Ternary alloy on the layered tetragonal lattice: how to share the energy among clusters

The infinite layered tetragonal lattice consists of the integer points (x, y, z), with metric R² = 2x² + 2y² + 3z². Each site holds an atom X, Y or Z. An X or Y has the energy −μ, and a pair of them has V, labelled by its symmetry class and species. Z has no energy.

class | R² | example | pairs per site
1 | 2 | (0,0,0) to (1,0,0) | 2
2 | 3 | (0,0,0) to (0,0,1) | 1

Bound the ground-state energy per site, E₀, for (V₁_XX, V₁_YY, V₁_XY, V₂_XX, V₂_YY, V₂_XY, μ_X, μ_Y) = (3, 2, −2, 3, 3, 3, 2, 1), (12, 2, 10, 7, −4, −6, 25, 5) and (12, 13, 3, 9, −5, 8, 22, 16).

With θ and P the fractions of sites and of ordered pairs that hold those species, the energy per site is E = 2V₁_XX P₁_XX + 2V₁_YY P₁_YY + 4V₁_XY P₁_XY + V₂_XX P₂_XX + V₂_YY P₂_YY + 2V₂_XY P₂_XY − μ_X θ_X − μ_Y θ_Y. If a cluster's energy ε averages to E over its symmetry images, then E₀ ≥ min ε. Equal shares divide each coefficient by the number of such terms in the cluster. Optimized shares, from a linear program, move weight between terms that are congruent under the lattice's symmetries. Consistent marginals also allow differences of congruent products that are not in H, which average to zero too. Every bound is checked exactly on all states. The clusters need not be nested, and a site's letter also stands for its value.

sites | cluster | terms in θ_X, θ_Y, P₁_XX, P₁_YY, P₁_XY, P₂_XX, P₂_YY, P₂_XY | states up to symmetry
4 | a (0,0,0), b (1,0,0), c (0,0,1), d (1,0,1) | 4, 4, 2, 2, 4, 2, 2, 4 | 27
5 | a (0,0,−1), b (0,0,0), c (1,0,0), d (0,1,0), e (0,0,1) | 5, 5, 2, 2, 4, 2, 2, 4 | 108
6 | a (0,0,0), b (1,0,0), c (0,1,0), d (0,0,1), e (1,0,1), f (0,1,1) | 6, 6, 4, 4, 8, 3, 3, 6 | 216
8 | a (0,0,0), b (1,0,0), c (0,1,0), d (1,1,0), e (0,0,1), f (1,0,1), g (0,1,1), k (1,1,1) | 8, 8, 8, 8, 16, 4, 4, 8 | 549

The 4-site cluster can be checked by hand. The table below lists its states up to symmetry, with their sums of the terms in θ_X, θ_Y, P₁_XX, P₁_YY, P₁_XY, P₂_XX, P₂_YY, P₂_XY, and their energies.
For (3, 2, −2, 3, 3, 3, 2, 1), equal shares for (θ_X, θ_Y, P₁_XX, P₁_YY, P₁_XY, P₂_XX, P₂_YY, P₂_XY) are (−1/2, −1/4, 3, 2, −2, 3/2, 3/2, 3/2), which gives ε₁ ≥ −11/4.
For (12, 2, 10, 7, −4, −6, 25, 5), equal shares are (−25/4, −5/4, 12, 2, 10, 7/2, −2, −3), which gives ε₂ ≥ −25/2.
For (12, 13, 3, 9, −5, 8, 22, 16), equal shares are (−11/2, −4, 12, 13, 3, 9/2, −5/2, 4), which gives ε₃ ≥ −13.

abcd | sums of its terms | 4ε₁ | 4ε₂ | 2ε₃
ZZZZ | 0, 0, 0, 0, 0, 0, 0, 0 | 0 | 0 | 0
ZZZX | 1, 0, 0, 0, 0, 0, 0, 0 | −2 | −25 | −11
ZZZY | 0, 1, 0, 0, 0, 0, 0, 0 | −1 | −5 | −8
ZZXX | 2, 0, 1, 0, 0, 0, 0, 0 | 8 | −2 | 2
ZZXY | 1, 1, 0, 0, 1, 0, 0, 0 | −11 | 10 | −13
ZZYY | 0, 2, 0, 1, 0, 0, 0, 0 | 6 | −2 | 10
ZXZX | 2, 0, 0, 0, 0, 1, 0, 0 | 2 | −36 | −13
ZXZY | 1, 1, 0, 0, 0, 0, 0, 1 | 3 | −42 | −11
ZXXZ | 2, 0, 0, 0, 0, 0, 0, 0 | −4 | −50 | −22
ZXXX | 3, 0, 1, 0, 0, 1, 0, 0 | 12 | −13 | 0
ZXXY | 2, 1, 0, 0, 1, 0, 0, 1 | −7 | −27 | −16
ZXYZ | 1, 1, 0, 0, 0, 0, 0, 0 | −3 | −30 | −19
ZXYX | 2, 1, 0, 0, 1, 1, 0, 0 | −7 | −1 | −15
ZXYY | 1, 2, 0, 1, 0, 0, 0, 1 | 10 | −39 | 7
ZYZY | 0, 2, 0, 0, 0, 0, 1, 0 | 4 | −18 | −21
ZYXX | 2, 1, 1, 0, 0, 0, 0, 1 | 13 | −19 | 2
ZYXY | 1, 2, 0, 0, 1, 0, 1, 0 | −6 | −3 | −26
ZYYZ | 0, 2, 0, 0, 0, 0, 0, 0 | −2 | −10 | −16
ZYYX | 1, 2, 0, 0, 1, 0, 0, 1 | −6 | −7 | −13
ZYYY | 0, 3, 0, 1, 0, 0, 1, 0 | 11 | −15 | −3
XXXX | 4, 0, 2, 0, 0, 2, 0, 0 | 28 | 24 | 22
XXXY | 3, 1, 1, 0, 1, 1, 0, 1 | 9 | 10 | 6
XXYY | 2, 2, 1, 1, 0, 0, 0, 2 | 26 | −28 | 28
XYXY | 2, 2, 0, 0, 2, 1, 1, 0 | −10 | 26 | −22
XYYX | 2, 2, 0, 0, 2, 0, 0, 2 | −10 | −4 | −10
XYYY | 1, 3, 0, 1, 1, 0, 1, 1 | 7 | −12 | 0
YYYY | 0, 4, 0, 2, 0, 0, 2, 0 | 24 | −20 | 10

For (3, 2, −2, 3, 3, 3, 2, 1), take species Y where 2x + 2y + z ≡ 0 mod 4; species X for 2; otherwise species Z (4-site cell). Its moments (θ_X, θ_Y, P₁_XX, P₁_YY, P₁_XY, P₂_XX, P₂_YY, P₂_XY) are (1/4, 1/4, 0, 0, 1/4, 0, 0, 0), so E₀ ≤ −11/4. The table gives a lowest state of each cluster under equal shares, and its lower bounds. Gaps, in brackets, are relative to the ordering energy (a uniformly random configuration’s energy minus this one’s), 5/9 + 11/4 = 119/36. Consistent marginals gain nothing over optimized shares on these clusters. An entry “same” repeats the bound to its left.

sites | lowest state | equal | optimized
4 | ZZXY | −11/4 | same
5 | ZYXXZ | −5 (68%) | −11/4
6 | ZZZYXX | −17/6 (2.5%) | −11/4
8 | ZZZZXYYX | −11/4 | same

So E₀ = −11/4. On 5 sites equal shares pick ZYXXZ, which, averaged over the cluster's symmetries, gives ⟨bʸ⟩ = 1 but ⟨aʸ⟩ = 0 (aˣ is 1 if a holds X, and otherwise 0), although these are congruent.

For (12, 2, 10, 7, −4, −6, 25, 5), take species X where x + y + z ≡ 0 mod 2; otherwise species Z (2-site cell). Its moments are (1/2, 0, 0, 0, 0, 0, 0, 0), so E₀ ≤ −25/2. Gaps, in brackets, are relative to the ordering energy, −31/9 + 25/2 = 163/18.

sites | lowest state | equal | optimized | marginals
4 | ZXXZ | −25/2 | same | same
5 | XZXXX | −20 (83%) | −38/3 (1.8%) | −25/2
6 | ZXXZYY | −14 (17%) | −25/2 | same
8 | ZXXZXZZX | −25/2 | same | same

So E₀ = −25/2. On 5 sites equal shares pick XZXXX, which gives ⟨bˣ⟩ = 0 but ⟨aˣ⟩ = 1. On 5 sites optimized shares still allow ZZXXZ (1/3), XYYYX (1/3) and YXZZY (1/3), which give ⟨aˣcʸ⟩ = 1/3 but ⟨aʸcˣ⟩ = 0.

For (12, 13, 3, 9, −5, 8, 22, 16), take species X at (0,0,0); species Z at (0,0,1); otherwise species Y, with periods (1,1,0), (1,−1,0), (0,0,2) (4-site cell). Its moments are (1/4, 1/2, 0, 0, 1/4, 0, 1/2, 0), so E₀ ≤ −13. Gaps, in brackets, are relative to the ordering energy, −32/9 + 13 = 85/9. Consistent marginals gain nothing over optimized shares on these clusters.

sites | lowest state | equal | optimized
4 | ZYXY | −13 | same
5 | XZXXX | −88/5 (49%) | −13
6 | ZYYXYY | −44/3 (18%) | −13
8 | ZYYZXYYX | −13 | same

So E₀ = −13.

The linear programs for the two largest clusters took 0.1 s on 6 sites and 0.2 s on 8 sites.